Barta bounds for the 3dπ level of FH⁹⁺ at R = 0.5

An electron in ℝ³ has H = −½Δ − 9/r_A − 1/r_B in atomic units, with A and B fixed 0.5 apart. With ξ = (r_A+r_B)/0.5 and η = (r_B−r_A)/0.5, 3dπ is ρe^(iφ)f(ξ)g(η), in cylindrical ρ and φ, where f has no node and g has one node. We enclose its energy E without any integral.

Bounds are rounded outwards (lower ones down, upper ones up). Gaps come from the printed bounds.

For E = −8p², 2r_Ar_B(H−E) acts on fg as the sum of
X = −(ξ²−1)∂² − 4ξ∂ + p²(ξ²−1) − 5ξ and Y = −(1−η²)∂² + 4η∂ + p²(1−η²) − 4η.
X's lowest eigenvalue α and Y's second β grow with p and cancel at 3dπ, so α + β ≥ 0 at some p proves E ≥ −8p². Barta's inequality, applied between the nodes, keeps them within the ranges of Xf/f and Yg/g for trial functions with the right numbers of nodes. These ratios have poles unless Xf and Yg vanish at the nodes.

From below, take p = 0.84, t = (ξ−1)/(ξ+1) in [0,1), and f = (ξ+1)^(0.98) e^(−0.84ξ)h(t). Then Xf/f has the term (1.68×2.98 − 5)ξ ≥ 0.0064, and the rest is −3.6064 − 1.9404t − [t(1−t)²h″ + (2 − 3.4t − 1.96t²)h′]/h. Put h = exp(∫v dt) with v = 0.36. That makes the rest
−4.3264 − 0.846t + 0.9648t² − 0.1296t³,
whose turning and end values are −4.3264 at t = 0, −4.5246 at 0.49 and −4.3372 at 1. Adding the ξ term's 0.0064, α ≥ −4.519.
Put g = (η−0.31)exp(∫v dη) with v = ℓ + (η−0.31)(0.04 − 0.01η), where ℓ ≈ 0.6859 has the least degree that makes Yg vanish at 0.31. Then Yg/g = 0.7056 − 4η − 0.7056η² − (1−η²)(0.4967 + 0.0381η − 0.0116η² − 0.0009η³ + 0.0001η⁴) + 4η(0.6735 + 0.0431η − 0.01η²) − (−4.3453 − 1.3918η − 0.08η² + 0.02η³), the last bracket coming from differentiating the factor (η−0.31). That is
4.5541 + 0.0478η + 0.0551η² − 0.0211η³ − 0.0117η⁴ − 0.0009η⁵ + 0.0001η⁶,
whose turning and end values are 4.5718 at η = −1, 4.5448 at −0.37 and 4.6236 at 1. So β ≥ 4.544, α + β ≥ 0.025, and E ≥ −8(0.84)² ≥ −5.645. Here and below, coefficients are shown rounded, but each step and value uses the exact ones.

From above, take p = 0.81, and f = (ξ+1)^(1.08) e^(−0.81ξ)h(t). Then Xf/f has the term (1.62×3.08 − 5)ξ ≤ −0.0104, and the rest is −3.910 − 2.246t − [t(1−t)²h″ + (2 − 3.08t − 2.16t²)h′]/h. Put h = exp(∫v dt) with v = 0.43. That makes the rest
−4.770 − 1.107t + 1.299t² − 0.185t³,
whose turning and end values are −4.770 at t = 0, −5.022 at 0.47 and −4.763 at 1. Adding the ξ term's −0.0104, α ≤ −4.77.
Put g = (η−0.31)exp(∫v dη) with v = ℓ + (η−0.31)(0.03), where ℓ ≈ 0.686 has the least degree that makes Yg vanish at 0.31. Then Yg/g = 0.656 − 4η − 0.656η² − (1−η²)(0.488 + 0.041η + 0.0009η²) + 4η(0.677 + 0.03η) − (−4.365 − 1.372η − 0.06η²)
= 4.534 + 0.038η + 0.011η² + 0.041η³ + 0.0009η⁴,
which runs from 4.467 at η = −1 to 4.624 at 1. So β ≤ 4.63, α + β ≤ −0.14, and E ≤ −8(0.81)² ≤ −5.24.

At p = 0.84, α's floor −4.519 becomes −5.55 without the coefficient 0.36. At p = 0.84, β's floor 4.544 becomes 3.72 with the node 0.31 at 0.26, 3.90 with the node 0.31 at 0.36, 4.36 without the coefficient 0.04 and 4.519 without the coefficient −0.01. Without (ξ+1)^(0.98), Xf/f would fall like −1.64ξ and give no bound.

Tuning p, the nodes and the polynomials in the two exponents, of the listed degrees in t and η, gives these bounds on E. It starts from a fit to the finite-difference results below. The slack is how far the floors lie under α and β at the true p.
degrees | lower | upper | gap/(−E) | slack under α, β | time
0, 1 | −6.44 | −4.62 | 33% | 1, 0.2 | 20 ms
0, 2 | −6.28 | −4.66 | 29% | 1, 0.02 | 40 ms
1, 3 | −5.60 | −5.44 | 2.9% | 0.02, 0.001 | 50 ms
1, 4 | −5.60 | −5.44 | 2.9% | 0.02, 2×10⁻⁵ | 60 ms
2, 5 | −5.5879 | −5.5828 | 0.091% | 0.003, <10⁻⁶ | 70 ms
3, 7 | −5.58547 | −5.58495 | 0.0093% | 0.0001, <10⁻⁶ | 70 ms
4, 9 | −5.585401 | −5.585371 | 0.00054% | 2×10⁻⁵, <10⁻⁶ | 0.1 s

Finite differences, uncertified, give E ≈ −5.58538 and α = −β ≈ −4.564, with g vanishing at η ≈ 0.307.